Bounds along a uniform stretch of BeH₃⁵⁺ (line)

Two electrons move in the continuum around fixed nuclei: H(1), Be, H(2) and H(3) lie on a line in that order, with spacing R. In atomic units Ĥ = h₁ + h₂ + 1/r₁₂ + 11.8333…/R, with h = −∇²/2 − 1/r_H(1) − 4/r_Be − 1/r_H(2) − 1/r_H(3), and the last term of Ĥ is the Coulomb energy among the centres. The point group is C∞v, of whose rotations about the z axis only multiples of 45° are used to sort the states. Enclose the lowest singlet and triplet at R = 0.8, 1.25 and 2.5, and the two-electron levels between those sizes.

Bounds are rounded outwards (lower ones down, upper ones up), with a²L rounded down and the tangents' coefficients up. Gaps come from the printed numbers.

Certified lower bounds on the lowest few levels of h are:

R | 1σ | 2σ | 3σ | 1π
0.8 | −11.131 | −5.388 | −4.362 | −4.271
1.25 | −10.008 | −4.433 | −3.927 | −3.696
2.5 | −9.003 | −3.146 | −3.026 | −2.954

The electrons' repulsion is positive, so filling those levels gives a lower bound, called bare. Bazley's bound restores part of the repulsion, by the Cauchy–Schwarz inequality 1/r₁₂ ≥ (Q r₁₂ Q)⁻¹ on a set Q of orbital pairs. Correlated Gaussians give the upper bound. If that lies below Bazley's bound ρ on the next level of the same symmetry (or a later one, if several are treated together), their residual, weighted by the inverse kinetic energy, gives a third lower bound (Temple and Lehmann). The lowest singlet has no node and so is totally symmetric, while for other spins the lower bounds are taken over every symmetry and Gaussians are tried in the likeliest. The leading configurations' weights are uncertified. These first tables omit the Coulomb energy among the centres, and give in brackets the gap to the upper bound as a share of the trial function's mean electron repulsion W.

R | lowest singlet found | W | bare | Bazley | ρ | best enclosure
0.8 | ¹Σ⁺ (1σ)² 98% | 2.207 | −22.262 | −20.069 (7.7%) | −15.383 | [−19.8993781, −19.8993641] (0.00063%)
1.25 | ¹Σ⁺ (1σ)² 98% | 2.188 | −20.016 | −17.864 (9.2%) | −13.524 | [−17.6625213, −17.6624803] (0.0019%)
2.5 | ¹Σ⁺ (1σ)² 98% | 2.191 | −18.006 | −15.817 (7.4%) | −11.406 | [−15.65576274, −15.65575721] (0.00025%)

R | lowest triplet found | W | bare | Bazley | ρ | best enclosure
0.8 | ³Σ⁺ 1σ 2σ 98% | 0.952 | −16.519 | −15.532 (1.4%) | −14.593 | [−15.519218, −15.518675] (0.057%)
1.25 | ³Σ⁺ 1σ 2σ 96% | 0.792 | −14.441 | −13.602 (1.9%) | −13.129 | [−13.587469, −13.586595] (0.11%)
2.5 | ³Σ⁺ 1σ 2σ 78%, 1σ 3σ 12% | 0.603 | −12.149 | −11.449 (1.2%) | −11.324 | [−11.44353, −11.44186] (0.28%)

R | triplet − singlet with Bazley's bounds | with the best
0.8 | [4.3673641, 4.550325] | [4.3801461, 4.3807031]
1.25 | [4.0604803, 4.277405] | [4.0750113, 4.0759263]
2.5 | [4.20675721, 4.37514] | [4.21222721, 4.21390274]

Scaling lengths by R turns R²Ĥ into a kinetic energy plus R times a fixed potential, so for the total energy R²E is concave. At each size a, adding the centres' unrounded energy gives totals L ≤ E ≤ U. Chords of a²L bound R²E from below, and the trial function, of kinetic energy T, gives the tangent a²T + a(U − T)R from above. U is raised by 0.0001, which covers the rounding of T for R ≥ a/2.

a | singlet [L, U] | T | a²L | tangent | halfway to the next size
0.8 | [−5.1078, −5.1075] | 13.8301 | −3.2690 | 8.8513 − 15.1500R | E(1.025) ∈ [−7.7, −6.3]
1.25 | [−8.1959, −8.1957] | 13.6389 | −12.8061 | 21.3108 − 27.2932R | E(1.875) ∈ [−11.6, −8.4]
2.5 | [−10.9225, −10.9223] | 13.6547 | −68.2657 | 85.3419 − 61.4425R | —

a | triplet [L, U] | T | a²L | tangent | halfway to the next size
0.8 | [−0.7276, −0.7269] | 10.6962 | −0.4657 | 6.8456 − 9.1384R | E(1.025) ∈ [−3.29, −2.40]
1.25 | [−4.1209, −4.1198] | 9.7655 | −6.4390 | 15.2586 − 17.3566R | E(1.875) ∈ [−6.9, −4.9]
2.5 | [−6.7102, −6.7084] | 9.0403 | −41.9388 | 56.5019 − 39.3717R | —